Barta's bound for the XXZ model on a 17-site fragment of the simple cubic lattice

For 17 spins 1/2, H = Σ (SᵢˣSⱼˣ + SᵢʸSⱼʸ + 0.5 SᵢᶻSⱼᶻ) over 22 bonds: the path 9–10–…–13, 1–2, 1–3, 2–4, 3–4, 4–5, 4–11, 5–6, 5–12, 6–13, 7–8, 7–9, 8–10, 10–14, 11–16, 14–15, 14–16, 15–17, 16–17. Bound the lowest energy E with total Sᶻ = 1/2, and the step from E to the lowest energy with Sᶻ = 3/2.

Bounds are rounded outwards (lower ones down, upper ones up) unless marked “about”, and the stars' minima are rounded down. Errors and the step's range come from the printed bounds.

Rotating the sublattice {1,4,6,7,10,12,15,16} by π about z (Marshall) makes every exchange element −1/2, so E ≥ min Hψ/ψ for any ψ > 0 on the 24,310 configurations with 8 spins down. If a counts antiparallel bonds, ψ = 1 has Hψ/ψ = 2.75 − 0.75a. As a is at most 22 and averages 22×2×8×9/(17×16) = 198/17, −13.75 ≤ E ≤ −5.985.

Take ψ = tᵃ with t = 1.24. Exchanging an antiparallel bond's spins adds −½t^(the change in a) to the diagonal energy. The worst configuration at each a:
a | configurations | down spins of the worst | Hψ/ψ
22 | 1 | {1,4,6,7,10,12,15,16} | −2.75 − ½(6t⁻² + 4t⁻³ + 6t⁻⁴ + 4t⁻⁵ + 2t⁻⁶) ≥ −7.977
20 | 20 | {1,4,5,7,10,13,15,16} | −2.25 − ½(1 + 2t⁻¹ + 9t⁻² + 3t⁻³ + 4t⁻⁴ + t⁻⁵) ≥ −8.287
19 | 14 | {1,4,6,8,9,12,14,16} | −2 − ½(2t + 2t⁻¹ + 7t⁻² + 3t⁻³ + 4t⁻⁴ + t⁻⁵) ≥ −8.126
18 | 156 | {1,4,5,7,10,13,14,17} | −1.75 − ½(4 + 4t⁻¹ + 10t⁻²) ≥ −8.615
17 | 212 | {1,4,5,8,9,13,14,16} | −1.5 − ½(3t + 2 + 3t⁻¹ + 9t⁻²) ≥ −8.497
16 | 737 | {2,4,5,7,10,13,14,17} | −1.25 − ½(3t² + 3 + 4t⁻¹ + 6t⁻²) ≥ −8.621
15 | 1270 | {2,4,5,8,9,13,14,16} | −1 − ½(3t² + 3t + 1 + 3t⁻¹ + 5t⁻²) ≥ −8.502
14 | 2323 | {2,4,5,8,10,13,14,17} | −0.75 − ½(6t² + 2 + 4t⁻¹ + 2t⁻²) ≥ −8.627
13 | 3514 | {1,6,7,10,11,12,14,16} | −0.5 − ½(t⁶ + 2t³ + 5 + 2t⁻¹ + 3t⁻²) ≥ −8.507
12 | 4355 | {2,4,5,8,10,13,14,15} | −0.25 − ½(t⁴ + 7t² + 1 + 2t⁻¹ + t⁻²) ≥ −8.446
11 | 4458 | {1,7,10…14,16} | −½(t⁶ + t⁴ + 2t³ + t² + 4 + 2t⁻²) ≥ −8.326
10 | 3340 | {2,4,5,6,8,10,14,15} | 0.25 − ½(2t⁴ + 8t²) ≥ −8.265
9 | 2072 | {1,8,10…14,16} | 0.5 − ½(t⁶ + 2t⁴ + 2t³ + 2t² + 2) ≥ −8.127
8 | 1126 | {2,4,5,8…12} | 0.75 − ½(2t⁵ + t⁴ + 2t³ + t² + 2) ≥ −7.040
7 | 438 | {6,8,10…14,16} | 1 − ½(t⁶ + t⁴ + 2t³ + 2t² + t) ≥ −6.064
6 | 224 | {5,6,7,8,12,13,15,17} | 1.25 − ½(2t⁵ + t⁴ + 2t³ + t²) ≥ −5.540
5 | 34 | {1…8} | 1.5 − ½(t⁶ + 2t⁴ + 2t²) ≥ −4.220
4 | 14 | {5,6,12…17} | 1.75 − ½(2t⁵ + 2t³) ≥ −3.089
2 | 2 | {1…6,12,13} | 2.25 − ½(t⁴ + t³) ≥ 0.114
So E ≥ −8.627. Raising t worsens the row a = 14, and lowering it a = 16. Numerically, those values of a hold 14% and 17% of the true state's weight.

For comparison, a star of d bonds with Sᶻ = m has its lowest level at −Δ/4 − ½√((d+1)²/4 + (Δ² − 1)m²) if |m| ≤ (d − 1)/2, where Δ = 0.5 is the zz coupling. Its polarized states, at Δd/4, lie higher. H is the sum of the stars of 2, 3 and 4 bonds around {1,4,6,7,10,12,15,16}, with the minima −0.125 − ½√(1.5² − 0.75×0.5²), −0.125 − 4/4 and −0.125 − ½√(2.5² − 0.75×0.5²), so E ≥ −4×0.844 − 2×1.125 − 2×1.357 = −8.34.

The eigenvector certifies −7.62629 ≤ E ≤ −7.62628. Barta's and Rayleigh's bounds, each optimized, with parameters counted after symmetry and errors relative to that upper end:
  tᵃ (1 parameter): −8.622 (13%) and −7.140 (6.4%)
  a factor per bond and site (16 parameters, 0.4 s): −8.243 (8.1%) and −7.273 (4.6%)
  + pairs at distance 2 (29 parameters, 1 s): −7.934 (4.0%) and −7.584 (0.55%)
  + all pairs (56 parameters, 3 s): −7.856 (3.0%) and −7.615 (0.15%)
Rayleigh's best t is about 1.326, and at its unrounded value Barta's bound is about −10.4.

With 7 spins down, such functions give [−7.383, −7.154]. So by them alone the step lies between −7.383 + 7.615 = 0.232 and −7.154 + 7.856 = 0.702. That sector's eigenvector certifies [−7.16620, −7.16619], and the two eigenvectors narrow the difference to [0.46008, 0.4601].